O(4) quantum rotors on the lattice of corner-sharing octahedra

Each site of the infinite lattice of corner-sharing octahedra (the anion sites of a cubic perovskite) has a unit vector n with 4 components, whose squared angular momentum L² has levels l(l + 2). A site has 8 neighbours.
H = ½ Σ L_i² − 5 Σ_⟨ij⟩ n_i·n_j.
Bound the ground-state energy per site, e.

Bounds are rounded outwards (lower ones down, upper ones up). Gaps come from the printed bounds.

Write the coupling as −20n·γn, where the matrix γ has 1/8 on bonds. Then −1 ≤ γ ≤ 1, and dropping L² gives e ≥ −20. Next give each bond the share |γ_ij| of its ends' kinetic energy. Its ground state is rotation invariant, and there it is |γ_ij| times the pendulum L² − 40 cos θ, with cos θ = n_i·n_j, which is tridiagonal on the zonal harmonics C_l, since cos θ C_l = ((l + 2)C_(l+1) + l C_(l−1))/(2l + 2). Its off-diagonal entries are negative, so putting any positive numbers in place of the C_l bounds it by the least ratio of a row's value to its C_l. Successive ratios C_l/C_(l−1) = 0.698, 0.553, 0.442, 0.359, 0.302, 0.324, 1, 1, … give at least −27.92. The shares add up to ½ per site, so e ≥ −13.960.

Completing a square gives L_i² ≥ div F_i − F_i² for any tangent field F_i. For a matrix B = b(γ), let F_i be the part of (Bn)_i tangent to the sphere, and s = n_i·(Bn)_i. Then L_i² ≥ 3(B_ii − s) + s² − (Bn)_i², and s² − 3s ≥ −9/4. What is left of H is a quadratic form in unit vectors, which its extreme eigenvalue bounds, so
e ≥ (3/2) tr b − 9/8 − ½ max(b² + 40γ),
with the trace taken per site and the maximum over −1 ≤ γ ≤ 1. Closed walks give tr γ² = 8/8² = 1/8, tr γ³ = 16/8³ = 1/32, tr γ⁴ = 168/8⁴, tr γ⁵ = 720/8⁵ and tr γ⁶ = 5408/8⁶, while tr γ = 0.
b = 4.89 − 4.09γ has tr b = 4.89 and b² + 40γ = 23.9121 − 0.0002γ + 16.7281γ² ≤ 40.641, so e ≥ −14.111.
b = 6.3 − 3.6γ − 2.5γ² has tr b = 5.9875 and b² + 40γ = 39.69 − 5.36γ − 18.54γ² + 18γ³ + 6.25γ⁴ ≤ 40.04, so e ≥ −12.164.
b = 6.32 − 3.24γ − 1.79γ² − 1.17γ³ has tr b ≈ 6.05969 and b² + 40γ = 39.9424 − 0.9536γ − 12.128γ² − 3.1896γ³ + 10.7857γ⁴ + 4.1886γ⁵ + 1.3689γ⁶ ≤ 40.015, so e ≥ −12.043.
The spherical model's b = √(40 − 40γ) has tr b ≥ 6.1902 by Gauss quadrature, so e ≥ −11.840, which is the spin-wave energy less 9/8.

From above, independent rotors with |ψ|² = exp(κ cos θ) have ⟨cos θ⟩ = m(κ) = I₂(κ)/I₁(κ) and energy (3/8)κm − 20m². At κ = 12, m = 0.87785 and e ≤ −11.462.

The table collects the lower bounds, by the degree of b. Gaps to −11.462 are relative to the best trial state's zero-point energy, −11.462 + 20 = 8.538.
method | e ≥ | gap | seconds
single bonds | −13.960 | 29% | –
degree 1 | −14.111 | 31% | 0.006
degree 2 | −12.164 | 8.2% | 0.008
degree 3 | −12.043 | 6.8% | 0.01
degree 5 | −11.883 | 4.9% | 0.02
degree 8 | −11.847 | 4.5% | 0.08
square root | −11.840 | 4.4% | 0.1
So −11.840 ≤ e ≤ −11.462. Second-order perturbation theory gives −(4 × 25)/12 ≈ −8.333, above a trial state. Spin waves give −20 + 3/2 × 6.190 ≈ −10.72, above a trial state.

With the coupling scaled, and the better lower bound's gap relative to the size of the upper bound:
factor | e ≥ (bonds) | e ≥ (square root) | e ≤ | state | gap
1/8 | −0.799 | −0.343 | −0.170 | product | 102%
1/4 | −2.317 | −1.483 | −1.238 | product | 20%
1/2 | −5.93 | −4.56 | −4.25 | product | 7.3%
2 | −31.19 | −28.00 | −27.53 | product | 1.7%
4 | −67.32 | −62.56 | −61.97 | product | 0.95%
16 | −293.96 | −283.99 | −282.99 | product | 0.35%